The first electron miniband of an InAs/InP superlattice with six layers in 19 nm

At zero in-plane momentum, an electron's envelope u(z) has H = −(d/dz) p (d/dz) + V, with p = (38.1/m) meV nm² for a relative mass m. These model layers repeat without end:

layer | material | d (nm) | V (meV) | m
1 | InP | 2 | 600 | 0.08
2 | InAs | 3.5 | 0 | 0.023
3 | InP | 1 | 600 | 0.08
4 | InAs | 4 | 0 | 0.023
5 | InP | 2.5 | 600 | 0.08
6 | InAs0.5P0.5 | 6 | 300 | 0.05

Enclose miniband 1 for all Bloch vectors, in meV.

All bounds are rounded outwards (lower ones down, upper ones up). Widths, gaps and percentages come from the printed bounds.

A free (Neumann) cut lets u jump, so it can only lower the levels. A hard (Dirichlet) one forces u = 0, and can only raise them. Neither leaves any dependence on the Bloch vector. Cutting all six interfaces leaves boxes with levels V + p(jπ/d)², from j = 0 if free and j = 1 if hard. Here p ≈ 476.25, 1657, 476.25, 1657, 476.25, 762 and pπ²/d² ≈ 1175, 1335, 4700, 1022, 752, 209. Rounded outwards, the free levels start 0, 0 and the hard ones 509, 1022.

Cutting through the middles of layers 1, 3 and 5 leaves three wells.

between layers | lowest free levels ≥ | lowest hard levels ≤
1 and 3 | 143.90 | 335.17
3 and 5 | 133.21, 799.32 | 274.03, 1367.60
5 and 1 | 357.22 | 397.27

Sorted, these put miniband 1 in [133.21, 274.03] and miniband 2 above 143.90, which doesn't separate them.

Each level is certified by a count. A layer's solution with end values u and w gives ⟨H − E⟩ = a(u² + w²) − 2buw, where q = √(|E − V|/p), a = pq cot qd and b = pq/sin qd (hyperbolic if E < V). Adding these forms gives an exact Schur complement, a cyclic matrix in which neighbouring interfaces couple by −b (the last by +b if u is antiperiodic). So the levels below E number Σ ⌊qd/π⌋, over layers with E > V, plus that matrix's negative pivots (Wittrick–Williams).

By Floquet theory the bottom of miniband 1 is the first periodic level. At E = 150.93, with p and q unrounded in the later columns:

layer | E − V | q | qd | a | b
1 | −449.07 | 0.9710 | 1.942 | 481.880 | 135.422
2 | 150.93 | 0.3018 | 1.056 | 282.537 | 574.322
3 | −449.07 | 0.9710 | 0.971 | 617.302 | 408.892
4 | 150.93 | 0.3018 | 1.207 | 190.153 | 534.955
5 | −449.07 | 0.9710 | 2.428 | 469.720 | 82.262
6 | −149.07 | 0.4423 | 2.654 | 340.389 | 47.679

From the interface before layer 1, the diagonal is 822.269, 764.417, 899.839, 807.455, 659.873, 810.109 and the corner entry −47.679. These rounded entries have pivots 822, 742, 455, 440, 9.9, 9.9, of the same signs as the exact ones, so the count is 0 + 0 = 0 and the bottom is above 150.93.

The top of miniband 1 is the first antiperiodic level. At E = 151.16:

layer | E − V | q | qd | a | b
1 | −448.84 | 0.9708 | 1.942 | 481.777 | 135.458
2 | 151.16 | 0.3021 | 1.057 | 282.221 | 574.498
3 | −448.84 | 0.9708 | 0.971 | 617.234 | 408.923
4 | 151.16 | 0.3021 | 1.208 | 189.771 | 535.176
5 | −448.84 | 0.9708 | 2.427 | 469.609 | 82.293
6 | −148.84 | 0.4420 | 2.652 | 340.140 | 47.741

From the interface before layer 1, the diagonal is 821.917, 763.998, 899.455, 807.005, 659.380, 809.749 and the corner entry 47.741. These rounded entries have pivots 822, 742, 454, 439, 7.0, −6.4, of the same signs as the exact ones, so the count is 0 + 1 = 1 and the top is below 151.16.

Bisecting on the same count gives the levels for each choice of cut:

cut at | bottom ≥ | top ≤ | excess over the last row's width | time
every interface | 0 | 509 | 2.3×10⁵% | –
every barrier | 133.21 | 274.03 | 6.5×10⁴% | 0.2 s
middle of layer 1 only | 143.3 | 158.3 | 6812% | 86 ms on average
middle of layer 2 only | 133.6 | 193.5 | 2.8×10⁴% | –
middle of layer 3 only | 142 | 252 | 5.1×10⁴% | –
middle of layer 4 only | 134.6 | 217.2 | 3.8×10⁴% | –
middle of layer 5 only | 144.6 | 157.6 | 5891% | –
middle of layer 6 only | 150.934 | 151.162 | 5.1% | –
no cut | 150.939 | 151.156 | – | 63 ms

The free cut in layer 3 loses about 8.9 at the bottom. Adding γu² just after it and subtracting γu² just before it changes nothing in the uncut crystal, but makes the bound 147.033 at γ = 27, 150.917 at γ = 54 and 138.220 at γ = 110 meV nm. These γ are chosen from the uncut crystal's edge state, as about half, once and twice its p(du/dz)/u ≈ 54.5 there.

With no cut, the bottom is also at most 150.940 and the top at least 151.155, so the width lies in [0.215, 0.217]. Miniband 2 starts in [270.242, 270.243], so the gap above lies in [119.086, 119.088].